Weighted Anderson clusters for the spin-(5/2, ½) Heisenberg bond-alternating chain

Each cell n ∈ ℤ has spins aₙ and bₙ of lengths 5/2 and ½ (ħ = 1), and

H = Σₙ [aₙ·bₙ − 0.25 bₙ·aₙ₊₁].

Bound the ground-state energy per cell, e, by sharing each coupling among its copies in a finite cluster, equally and then optimally.

Gaps and percentage ranges come from the printed, rounded bounds, and the ranges are rounded outwards (lower ends down, upper ends up).

If the translates of K add up to H, then e is at least K's lowest level. All bounds are verified and rounded outwards. On the consecutive sites b₁, a₂, b₂, equal shares give

K = a₂·b₂ − (1/4) b₁·a₂.

For total spin 5/2, with b₁ + a₂ of length 2 or 3, the matrix is [[77/48, √35/12], [√35/12, −95/48]]. The sectors of K begin at −1.3125 for total spin 3/2 (1 multiplet), −(3 + 2√221)/16 ≈ −2.046 for 5/2 (2) and 0.9375 for 7/2 (1). So e ≥ −2.046.

On the consecutive sites b₁, a₂, b₂, a₃, b₃ (written b₁…b₃), equal shares give

K = (1/2) (a₂·b₂ + a₃·b₃) − (1/8) (b₁·a₂ + b₂·a₃).

The lowest sectors of K begin at −2.040 for total spin ½ (6 multiplets), −2.016 for 3/2 (8), −1.974 for 5/2 (8) and −1.911 for 7/2 (8). So e ≥ −2.040.

The lowest multiplet has ⟨a₂·b₂⟩ = −1.740 and ⟨a₃·b₃⟩ = −1.749; ⟨b₁·a₂⟩ = 1.21 and ⟨b₂·a₃⟩ = 1.15. To first order, moving part of a positive coupling to a copy with a higher mean, or of a negative coupling to a copy with a lower mean, raises the level. Optimizing and rounding gives

K = 0.9 a₂·b₂ + 0.1 a₃·b₃ − 0.05 b₁·a₂ − 0.2 b₂·a₃.

The lowest sectors of K begin at −2.035 for total spin ½, −1.999 for 3/2, −1.935 for 5/2 and −1.836 for 7/2. So e ≥ −2.035.

Matrix-product states of bond dimension χ give e ≤ −1.970 (χ = 2), −1.990 (χ = 4), −1.993 (χ = 8) and −1.995 (χ = 16 to 48). For 7 of the 12 clusters tried, picked by their results, the table has the lower bound with equal shares, that level's total spin, and the bound with optimized shares. A gap is the distance to −1.995 as a fraction of |e| ≈ 1.995.

cluster | spins | states | equal shares | total spin | gap | optimized | gap | time
b₁a₂b₂ | 3 | 24 | −2.046 | 5/2 | 2.6% | −2.046 | 2.6% | 0.01 s
a₁…b₂ | 4 | 144 | −2.046 | 0 | 2.6% | −2.046 | 2.6% | 0.01 s
a₁…a₃ | 5 | 864 | −2.009 | 5/2 | 0.70% | −2.009 | 0.70% | 0.05 s
a₁…b₃ | 6 | 1728 | −2.010 | 2 | 0.75% | −2.007 | 0.60% | 0.06 s
b₁…b₄ | 7 | 3456 | −2.018 | 5/2 | 1.2% | −2.007 | 0.60% | 0.2 s
a₁…a₄ | 7 | 10368 | −2.010 | ½ | 0.75% | −2.007 | 0.60% | 0.4 s
a₁…b₄ | 8 | 20736 | −2.011 | 0 | 0.80% | −2.006 | 0.55% | 5 s

So −2.006 ≤ e ≤ −1.995. The lower bound comes from the row a₁…b₄, by a separate certificate that is not printed. On b₁…b₄ optimizing gains 0.011. With the rest kept equal, reweighting aₙ·bₙ alone recovers 19% of the unrounded gain; bₙ·aₙ₊₁ alone, 75% (separate gains need not add up).

On a₁…b₄, the rounded shares below, listed from left to right, prove e ≥ −2.007. This cluster's −2.006 in the table above uses the shares before rounding. At the optimum, some state of the lowest level gives all copies of a term one mean. The means are uncertified.

term | copies' means at equal shares | new shares | common mean at the optimum | trial state
aₙ·bₙ | −1.74, −1.73, −1.74, −1.75 | 0.19, 0.48, 0.31, 0.02 | −1.739 | −1.738
bₙ·aₙ₊₁ | 1.12, 1.02, 1.12 | −0.06, −0.13, −0.06 | 1.066 | 1.029

The classical energy is −1.5625, so fluctuations deepen it by 27.6 to 28.4%. Linear spin-wave theory gives −1.9709, above [−2.006, −1.995].

With coupling J on bₙ·aₙ₊₁, the cluster b₁…b₃ has these rounded best shares. The upper bounds use χ ≤ 16.

J | equal-share bound | shares of aₙ·bₙ | bₙ·aₙ₊₁ | e ≥ | e ≤
−0.125 | −1.894 | 0.9, 0.1 | −0.02, −0.105 | −1.891 | −1.869
−0.375 | −2.189 | 0.9, 0.1 | −0.1, −0.275 | −2.181 | −2.125
−0.5 | −2.338 | 0.9, 0.1 | −0.1, −0.4 | −2.328 | −2.260
−0.75 | −2.641 | 0.9, 0.1 | −0.1, −0.65 | −2.627 | −2.539